²²⁰Pb in the g9/2–i11/2–j15/2 shell model with a surface delta force

²²⁰Pb is modelled as twelve neutrons outside an inert ²⁰⁸Pb core, in the finite basis of the orbits 1g9/2, 0i11/2 and 0j15/2 at ε = 0, 0.8 and 1.4 MeV. They interact only through the surface delta force −4πA δ(Ω₁₂), with all radial integrals set to 1 and A = 0.08 MeV. Bound the ground-state energy E, the lowest of 9.5×10⁷ levels.

Bounds are rounded outwards (lower ones down, upper ones up). Gaps come from the printed numbers, and each set of other percentages is rounded to sum to 100%, counting any unlisted rest.

Diagonal elements of the interaction V, in MeV:
g9/2–g9/2, J = 0, 2, 4, 6, 8: −0.40, −0.10, −0.05, −0.03, −0.02
g9/2–i11/2, J = 1…10: 0, −0.01, 0, −0.02, 0, −0.04, 0, −0.06, 0, −0.14
g9/2–j15/2, J = 3…12: −0.31, 0, −0.13, 0, −0.08, 0, −0.05, 0, −0.03, 0
i11/2–i11/2, J = 0, 2, 4, 6, 8, 10: −0.48, −0.12, −0.06, −0.04, −0.03, −0.01
i11/2–j15/2, J = 2…13: 0, −0.01, 0, −0.02, 0, −0.03, 0, −0.05, 0, −0.07, 0, −0.16
j15/2–j15/2, J = 0, 2, 4, 6, 8, 10, 12, 14: −0.64, −0.16, −0.09, −0.06, −0.04, −0.03, −0.02, −0.01
Between J = 0 pairs in g9/2, i11/2, j15/2, V ≈ [−0.40, −0.44, −0.51; −0.44, −0.48, −0.55; −0.51, −0.55, −0.64].

Average over all determinants of (g9/2)¹⁰ (i11/2)². Pair counts times means of the unrounded V are 45·(−0.0444) for g9/2–g9/2, 20·(−0.0400) for g9/2–i11/2 and 1·(−0.0436) for i11/2–i11/2. With Σε = 1.6, this centroid gives E ≤ −1.24.

H is the sum over 66 pairs of V + (ε₁ + ε₂)/11, whose lowest eigenvalues are at least −1.375 (J = 0⁺), −0.262 (J = 2⁺), −0.196 (J = 3⁻) and −0.121 (J = 4⁺). So E ≥ 66·(−1.375) ≥ −90.75. By Yang's bound one pair state holds at most 12·28/(2·38) = 84/19 pairs, so filling the multiplets gives E ≥ (84/19)·(−1.375) + (420/19)·(−0.262) + (588/19)·(−0.196) + (162/19)·(−0.121) ≥ −18.97.

Minimizing ⟨H⟩ over two-body density matrices that obey necessary conditions gives a lower bound. Coupled to good angular momentum, the matrix has 91 entries. D, Q and G require ⟨O†O⟩ ≥ 0 for O = aa, a†a† and a†a, and T1 and T2 require ⟨O†O + OO†⟩ ≥ 0 for a†a†a† and a†a†a, in blocks labelled by the rank and parity of O. Where a row's optimum clearly violates a block not yet imposed, one is named.
conditions | blocks, largest size | E ≥ | gap | violated eigenvalue | time
D | 25, 4 | −90.686 | 6026% | G(1⁺): −3.8 | 30 ms
DQ | 50, 4 | −90.686 | 6026% | G(1⁺): −3.8 | 0.1 s
DG | 53, 5 | −3.067 | 25% | Q(0⁺): −0.37 | 0.1 s
DQG | 78, 5 | −2.901 | 14% | T2(11/2⁺): −0.048 | 0.1 s
+T1 | 117, 24 | −2.895 | 13% | T2(11/2⁺): −0.026 | 0.8 s
+T2 | 160, 73 | −2.762 | 4.2% | – | 8 s
From above, Hartree–Fock (0.3 s) gives −1.359 and seniority 0 (27 states, 20 ms) gives −2.700. So −2.762 ≤ E ≤ −2.700 MeV, with the lower bound from the +T2 row, whose own certificate isn't printed. Gaps to that upper bound are shares of 1.460 MeV, the trial state's gain below the centroid, and include that state's own error.

In the trial state, the DQG certificate's squares make up its gap of 0.201 MeV (G 53%, D 35%, Q 12%). Of its 28 G blocks, these matter most. Listed, from unrounded values, are the lowest eigenvalue at the DQ optimum, the MeV lost if the block is dropped, its squares' value in the trial state, and the main transitions in its leading square.
block | eigenvalue | loss | value | transitions
(1⁺) | −3.85 | 2.4 | 0.02 | 68% j15/2→j15/2, 18% g9/2→g9/2, 11% i11/2→g9/2
(3⁻) | −3.24 | 0.15 | 0.04 | 78% j15/2→g9/2, 13% j15/2→i11/2, 5% g9/2→j15/2
(7⁺) | −3.85 | 0.076 | 0.01 | 38% g9/2→g9/2, 37% j15/2→j15/2, 18% i11/2→g9/2
(3⁺) | −3.85 | 0.058 | 0.002 | 60% j15/2→j15/2, 24% g9/2→g9/2, 11% i11/2→i11/2
(5⁺) | −3.85 | 0.039 | <0.001 | 61% j15/2→j15/2, 27% g9/2→g9/2, 7% i11/2→i11/2
(2⁻) | −2.93 | 0.029 | 0.001 | 79% j15/2→i11/2, 21% i11/2→j15/2
(9⁺) | −3.85 | 0.016 | 0.01 | 63% i11/2→g9/2, 19% j15/2→j15/2, 9% g9/2→g9/2

The orbits' occupations (uncertified), and the number of pairs in the fullest J = 0 state, with I the total spin:
optimum | g9/2 | i11/2 | j15/2 | pairs | ⟨I²⟩
DQ | 3.85 | 3.77 | 4.38 | 66.00 | −5093.4
DQG | 8.65 | 2.47 | 0.88 | 2.49 | 0.0
+T1 | 8.63 | 2.50 | 0.87 | 2.52 | 0.0
+T2 | 8.68 | 2.48 | 0.84 | 2.48 | 0.8
Hartree–Fock | 10.00 | 2.00 | 0 | 1.00 | 11.0
seniority 0 | 8.63 | 2.50 | 0.87 | 2.54 | 0

With ⟨H⟩ ≤ −2.69 (just above the upper bound) added, the last rung proves that the lowest state has, on average, 7.92 to 9.32 nucleons in g9/2, 1.88 to 3.16 in i11/2 and 0.42 to 1.37 in j15/2. So g9/2 holds at least 0.68 fewer than the 10 of simple filling.